Ising model on the fcc lattice: how to share the energy among clusters

The infinite fcc lattice consists of the integer points (x, y, z) with x + y + z even, with metric R² = x² + y² + z². Each site has a spin σ = ±1, and H = Σ J σᵢσⱼ − Σ h σᵢ, counting each pair once, with couplings labelled by symmetry class.

class | R² | example | pairs per site
1 | 2 | (0,0,0) to (1,1,0) | 6
2 | 4 | (0,0,0) to (2,0,0) | 3
3 | 6 | (0,0,0) to (2,1,1) | 12
5 | 10 | (0,0,0) to (3,1,0) | 12

Bound the ground-state energy per site, E₀, for (J₁, J₂, J₃, J₅, h) = (8, 2, 2, 1, 11), (−5, 1, 3, 2, 11) and (−3, 2, 1, 2, 16).

With spatial averages M = ⟨σ⟩ and C = ⟨σᵢσⱼ⟩, the energy per site is E = 6J₁C₁ + 3J₂C₂ + 12J₃C₃ + 12J₅C₅ − hM. If a cluster's energy ε averages to E over its symmetry images, then E₀ ≥ min ε. Equal shares divide each coefficient by the number of such terms in the cluster. Optimized shares, from a linear program, move weight between terms that are congruent under the lattice's symmetries. Consistent marginals also allow differences of congruent products that are not in H, which average to zero too. Every bound is checked exactly on all states. The clusters need not be nested, and a site's letter also stands for its value.

sites | cluster | terms in M, C₁, C₂, C₃, C₅ | states up to symmetry
5 | a (0,1,−1), b (0,0,0), c (2,0,0), d (3,1,0), e (0,1,1) | 5, 3, 2, 2, 3 | 24
9 | a (1,1,−2), b (0,0,0), c (2,0,0), d (0,2,0), e (2,2,0), f (1,0,1), g (0,1,1), k (2,1,1), l (1,2,1) | 9, 12, 6, 12, 4 | 102
10 | a (1,0,−1), b (0,1,−1), c (1,−1,0), d (0,0,0), e (2,0,0), f (−1,1,0), g (1,1,0), k (0,2,0), l (1,0,1), m (0,1,1) | 10, 25, 6, 10, 2 | 204
13 | a (0,0,−2), b (0,−1,−1), c (0,1,−1), d (−1,−1,0), e (1,−1,0), f (−2,0,0), g (0,0,0), k (2,0,0), l (−1,1,0), m (1,1,0), o (0,−1,1), p (0,1,1), r (0,0,2) | 13, 24, 12, 24, 8 | 756

The 5-site cluster can be checked by hand. The table below lists its states up to symmetry, with their sums of the terms in M, C₁, C₂, C₃, C₅, and their energies.
For (8, 2, 2, 1, 11), equal shares for (M, C₁, C₂, C₃, C₅) are (−11/5, 16, 3, 12, 4), which gives ε₁ ≥ −321/5. Adding −(31/120)(a + e) + (97/60)d − (101/120)c − (31/120)b + (133/24)(ad + de) − (133/12)bd + (43/4)cd − (43/8)(ab + be) − (61/8)bc + (61/8)ae, which averages to 0, gives ε₁′ ≥ −239/6.
For (−5, 1, 3, 2, 11), equal shares are (−11/5, −10, 3/2, 18, 8), which gives ε₂ ≥ −461/5. Adding −(33/10)(a + e) + (11/5)d − (33/10)c + (77/10)b + 2cd − (ab + be) − (45/2)bc + (45/2)ae, which averages to 0, gives ε₂′ ≥ −45.
For (−3, 2, 1, 2, 16), equal shares are (−16/5, −6, 3, 6, 8), which gives ε₃ ≥ −286/5. Adding −(14/5)(a + e) + (6/5)d − (14/5)c + (36/5)b + (ad + de) − 2bd + 2cd − (ab + be) − 13bc + 13ae, which averages to 0, gives ε₃′ ≥ −28.

abcde | sums of its terms | 5ε₁ | 6ε₁′ | 10ε₂ | ε₂′ | 5ε₃ | ε₃′
+++++ | 5, 3, 2, 2, 3 | 395 | 474 | 220 | 22 | 40 | 8
++++− | 3, 1, 0, 0, 1 | 67 | −10 | −86 | −45 | −38 | −28
+++−+ | 3, 1, 2, 2, −3 | 137 | 16 | −16 | −10 | −108 | −28
+++−− | 1, −1, 0, 0, −1 | −111 | −239 | −2 | −45 | −26 | −28
++−++ | 3, 1, 0, −2, 3 | −13 | −43 | −286 | 19 | −18 | 24
++−+− | 1, −1, −2, 0, 1 | −101 | −239 | 128 | 24 | 24 | 12
++−−+ | 1, 3, 0, −2, −3 | 49 | 141 | −922 | −45 | −286 | −28
++−−− | −1, 1, −2, 0, −1 | 41 | 174 | −188 | −8 | −84 | −4
+−+++ | 3, −1, 0, 2, 1 | 27 | 389 | 474 | 81 | 82 | 36
+−++− | 1, 1, −2, 0, −1 | 19 | 160 | −232 | −30 | −116 | −28
+−+−+ | 1, −3, 0, 2, −1 | −151 | −239 | 558 | 81 | 94 | 24
+−+−− | −1, −1, −2, 0, 1 | −79 | −239 | 172 | 2 | 56 | −4
+−−++ | 1, −3, 2, −2, 1 | −321 | −239 | 28 | −6 | 84 | 12
+−−+− | −1, −1, 0, 0, −1 | −89 | −180 | 42 | −45 | 6 | −28
+−−−+ | −1, −1, 2, −2, −1 | −179 | −225 | −288 | −38 | −24 | −16
+−−−− | −3, 1, 0, 0, 1 | 133 | 63 | 46 | −45 | 58 | −20
−+++− | 1, −1, 2, −2, −1 | −201 | −239 | −332 | −16 | −56 | 0
−++−− | −1, −3, 2, −2, 1 | −299 | −239 | 72 | 16 | 116 | 36
−+−+− | −1, −3, 0, 2, −1 | −129 | −180 | 602 | 125 | 126 | 64
−+−−− | −3, −1, 0, 2, 1 | 93 | 462 | 606 | 125 | 178 | 84
−−++− | −1, 3, 0, −2, −3 | 71 | 186 | −878 | −45 | −254 | −28
−−+−− | −3, 1, 0, −2, 3 | 53 | 16 | −154 | 19 | 78 | 32
−−−+− | −3, 1, 2, 2, −3 | 203 | 134 | 116 | 12 | −12 | −4
−−−−− | −5, 3, 2, 2, 3 | 505 | 606 | 440 | 44 | 200 | 40

For (8, 2, 2, 1, 11), take σ = −1 only where y ≡ 0 mod 2 (2-site cell, L1₀ order). Its moments (M, C₁, C₂, C₃, C₅) are (0, −1/3, 1, −1/3, −1/3), so E₀ ≤ −22. The table gives a lowest state of each cluster under equal shares, and its lower bounds. Gaps, in brackets, are relative to the ordering energy (a uniformly random configuration’s energy minus this one’s), 22. An entry “same” repeats the bound to its left.

sites | lowest state | equal | optimized | marginals
5 | +−−++ | −321/5 (192%) | −239/6 (81%) | same
9 | +++++−−−− | −281/9 (42%) | −179/8 (1.7%) | −22
10 | +−+−−++−+− | −702/25 (28%) | −22 | same
13 | +−−++−+−++−−+ | −427/13 (49%) | −26 (18%) | same

So E₀ = −22. On 5 sites equal shares pick +−−++, which, averaged over the cluster's symmetries, gives ⟨bd⟩ = −1 but ⟨ad⟩ = 1, although these are congruent. On 9 sites optimized shares still allow ++++++−−− (1/12), +++++−−−− (1/16), ++−−++−−+ (1/6), +−−−−+++− (1/4), −+++++−−+ (1/3) and −−−−−++++ (5/48), which give ⟨abc⟩ = −5/24 but ⟨bcl⟩ = 1/8.

For (−5, 1, 3, 2, 11), take σ = −1 only where x + y − z ≡ 0, 2 mod 8 (4-site cell). Its moments are (0, 1/2, 0, 0, −1/2), so E₀ ≤ −27. Gaps, in brackets, are relative to the ordering energy, 27.

sites | lowest state | equal | optimized | marginals
5 | ++−−+ | −461/5 (241%) | −45 (67%) | same
9 | −++++++++ | −428/9 (76%) | −248/7 (31%) | −237/7 (25%)
10 | +−+++−+−+− | −72 (167%) | −47 (74%) | same
13 | −++++−+−++++− | −640/13 (82%) | −964/35 (2.0%) | −27

So E₀ = −27. On 5 sites equal shares pick ++−−+, which gives ⟨ae⟩ = 1 but ⟨bc⟩ = −1.

For (−3, 2, 1, 2, 16), take σ = −1 only where x + y − z ≡ 0 mod 3 (3-site cell). Its moments are (1/3, 1/3, −1/3, 0, −1/3), so E₀ ≤ −64/3. Gaps, in brackets, are relative to the ordering energy, 64/3.

sites | lowest state | equal | optimized | marginals
5 | ++−−+ | −286/5 (168%) | −28 (31%) | same
9 | −++++++++ | −400/9 (108%) | −184/7 (23%) | −128/5 (20%)
10 | +−+++−+−+− | −1092/25 (105%) | −36 (69%) | same
13 | −++++−+−++++− | −496/13 (79%) | −22 (3.1%) | −64/3

So E₀ = −64/3.

The linear programs for the two largest clusters took 0.1 s on 10 sites and 0.5 s on 13 sites.